Replacing the long-range repulsion in a C₁₁H₁₁ radical with one square by a short-range lower bound

The molecule is C₁₁H₁₁, with the SMILES [CH2]C(=C)C=CC1=C(C=C)C=C1. Its 11 carbons, numbered in that order, have one π orbital each, and the 11 bonds are 1–2–3, 4–5–6–7–8–9, 10–11, 2–4, 6–11 and 7–10. The Hamiltonian is H = −t Σ hᵢⱼ + U Σ nᵢ↑nᵢ↓ + Σ Vᵢⱼ(nᵢ − 1)(nⱼ − 1), where hᵢⱼ = Σσ (c†ᵢσ cⱼσ + h.c.) hops along a bond. Here t = 2.4 eV and U = 11.26 eV. The geometry is idealized as flat, with bonds of 1.4 Å, regular rings, radial bonds from the rings and 120° angles in the chains; 1–2–4–5, 2–4–5–6, 4–5–6–7 and 6–7–8–9 are trans. The last sum has each pair of atoms once. At r Å apart, Vᵢⱼ is Ohno's form U/√(1 + (Ur/14.4)²) rounded to 0.01 eV, which at the shortest distances gives 7.59 eV at 1.40 Å, 6.11 eV at 1.98 Å and 5.25 eV at 2.425 Å.

E₀ is the lowest energy of this finite Pariser–Parr–Pople model with 11 π electrons. How much of the repulsion can a short-range model keep, while staying below it as an operator?

Bounds are rounded outwards (lower ones down, upper ones up), and the uniform repulsion W is rounded down. Errors come from the printed numbers.

Up to one-body terms the repulsion is ½Σᵢⱼ Vᵢⱼnᵢnⱼ, with Vᵢᵢ = U. Some of its rows are:
atom 1: 11.26, 7.59, 5.25, 5.25, 3.67, 2.87, 2.27, 2.00, 1.68, 2.13, 2.60
atom 2: 7.59, 11.26, 7.59, 7.59, 5.25, 3.67, 2.79, 2.44, 1.98, 2.50, 3.08
atom 3: 5.25, 7.59, 11.26, 5.25, 4.68, 3.28, 2.65, 2.46, 1.99, 2.28, 2.65
atom 4: 5.25, 7.59, 5.25, 11.26, 7.59, 5.25, 3.60, 2.93, 2.32, 3.24, 4.30
atom 5: 3.67, 5.25, 4.68, 7.59, 11.26, 7.59, 4.99, 3.98, 2.93, 3.98, 4.99
atom 6: 2.87, 3.67, 3.28, 5.25, 7.59, 11.26, 7.59, 4.99, 3.60, 6.11, 7.59

Put xᵢ = nᵢ − 1, so that Σxᵢ = 0; all eigenvalues below are on such neutral vectors. If V − W is positive semidefinite on them, dropping ½x·(V − W)x can only lower the energy. This is Onsager's argument, and it leaves the repulsion W and a one-body potential. The simpler model's ground state, tried in the full H, also gives an upper bound. A uniform on-site W can be as large as V's least eigenvalue, 1.725 eV, whose charge pattern is (0.02, −0.12, 0.06, 0.18, −0.32, 0.54, −0.52, 0.27, −0.11, 0.31, −0.32). With W = 1.72 eV, the dropped term's mean in H's numerical ground state is spread over V's eigenvectors as follows.

eigenvalue v | ⟨x²⟩ along it | ½(v − 1.72)⟨x²⟩
1.725 | 0.5746 | 0.001
2.144 | 0.5909 | 0.125
2.783 | 0.5368 | 0.285
3.362 | 0.4633 | 0.380
4.439 | 0.3544 | 0.482
5.197 | 0.3328 | 0.579
6.002 | 0.2392 | 0.512
8.437 | 0.1574 | 0.529
12.398 | 0.0918 | 0.490
21.886 | 0.0392 | 0.395

A small semidefinite program then chooses, for each of three ranges, a W that is positive semidefinite on neutral vectors and makes that mean nearly least, and V − W ⪰ 0 is checked exactly after rounding. The table has each entry where some W isn't 0.

atom or pair | V | W on-site | W up to one bond | W up to two bonds
1 | 11.26 | 6.13 | 4.61 | 9.58
2 | 11.26 | 0.53 | 5.31 | 7.77
3 | 11.26 | 5.10 | 6.28 | 8.01
4 | 11.26 | 2.80 | 4.53 | 5.10
5 | 11.26 | 1.35 | 3.14 | 3.98
6 | 11.26 | 1.68 | 3.37 | 6.15
7 | 11.26 | 0.19 | 2.63 | 6.63
8 | 11.26 | 2.52 | 6.44 | 5.39
9 | 11.26 | 3.35 | 7.54 | 6.47
10 | 11.26 | 3.02 | 4.56 | 6.83
11 | 11.26 | 1.52 | 5.95 | 6.92
1–2 | 7.59 | 0 | 1.90 | 5.24
2–3 | 7.59 | 0 | 2.22 | 4.35
2–4 | 7.59 | 0 | 1.75 | 2.93
4–5 | 7.59 | 0 | 0.90 | 1.13
5–6 | 7.59 | 0 | 0.97 | 1.97
6–7 | 7.59 | 0 | 0.44 | 3.06
6–11 | 7.59 | 0 | 1.43 | 3.02
7–8 | 7.59 | 0 | 1.36 | 2.56
7–10 | 7.59 | 0 | 0.24 | 3.13
8–9 | 7.59 | 0 | 3.61 | 2.50
10–11 | 7.59 | 0 | 2.11 | 3.63
1–3 | 5.25 | 0 | 0 | 3.20
1–4 | 5.25 | 0 | 0 | 1.75
2–5 | 5.25 | 0 | 0 | 0.28
3–4 | 5.25 | 0 | 0 | 0.96
4–6 | 5.25 | 0 | 0 | 0.43
5–7 | 4.99 | 0 | 0 | 0.50
5–11 | 4.99 | 0 | 0 | 0.08
6–8 | 4.99 | 0 | 0 | 0.51
6–10 | 6.11 | 0 | 0 | 1.81
7–9 | 5.25 | 0 | 0 | 1.00
7–11 | 6.11 | 0 | 0 | 2.01
8–10 | 4.99 | 0 | 0 | 0.07

Each interacting model's energy is certified by Barta's inequality in Lieb's cone of spin-reflection-positive states, in about 1.0 s. The best determinant found gives −20.433 eV, which is 1.075 eV above the last row's upper bound. Errors are measured from that bound, as shares of this correlation energy.

W | largest eigenvalue of V − W | dropped term's mean in H's state | Σ⟨nᵢ↑nᵢ↓⟩ in the simpler model | E₀ ≥ | E₀ ≤ | lower bound's error
none (Hartree) | 21.89 | 6.686 | degenerate | −30.019 | – | 792%
uniform on-site | 20.17 | 3.778 | 2.14 | −26.075 | −20.464 | 425%
on-site | 19.27 | 2.817 | 2.01 | −24.943 | −20.678 | 320%
up to one bond | 14.00 | 1.129 | 1.83 | −22.795 | −21.303 | 120%
up to two bonds | 8.00 | 0.537 | 1.76 | −22.090 | −21.456 | 54%
all of V | 0.00 | 0.000 | 1.69 | −21.509 | −21.508 | –

Cutting V off in the fluctuations x, while keeping the one-body potential, isn't safe. Taking U alone or U and the bonds' Vᵢⱼ as W leaves least eigenvalues of −9.54 and −10.15 eV in V − W, and gives energies of about −12.785 and −30.768 eV, the first of which is above E₀.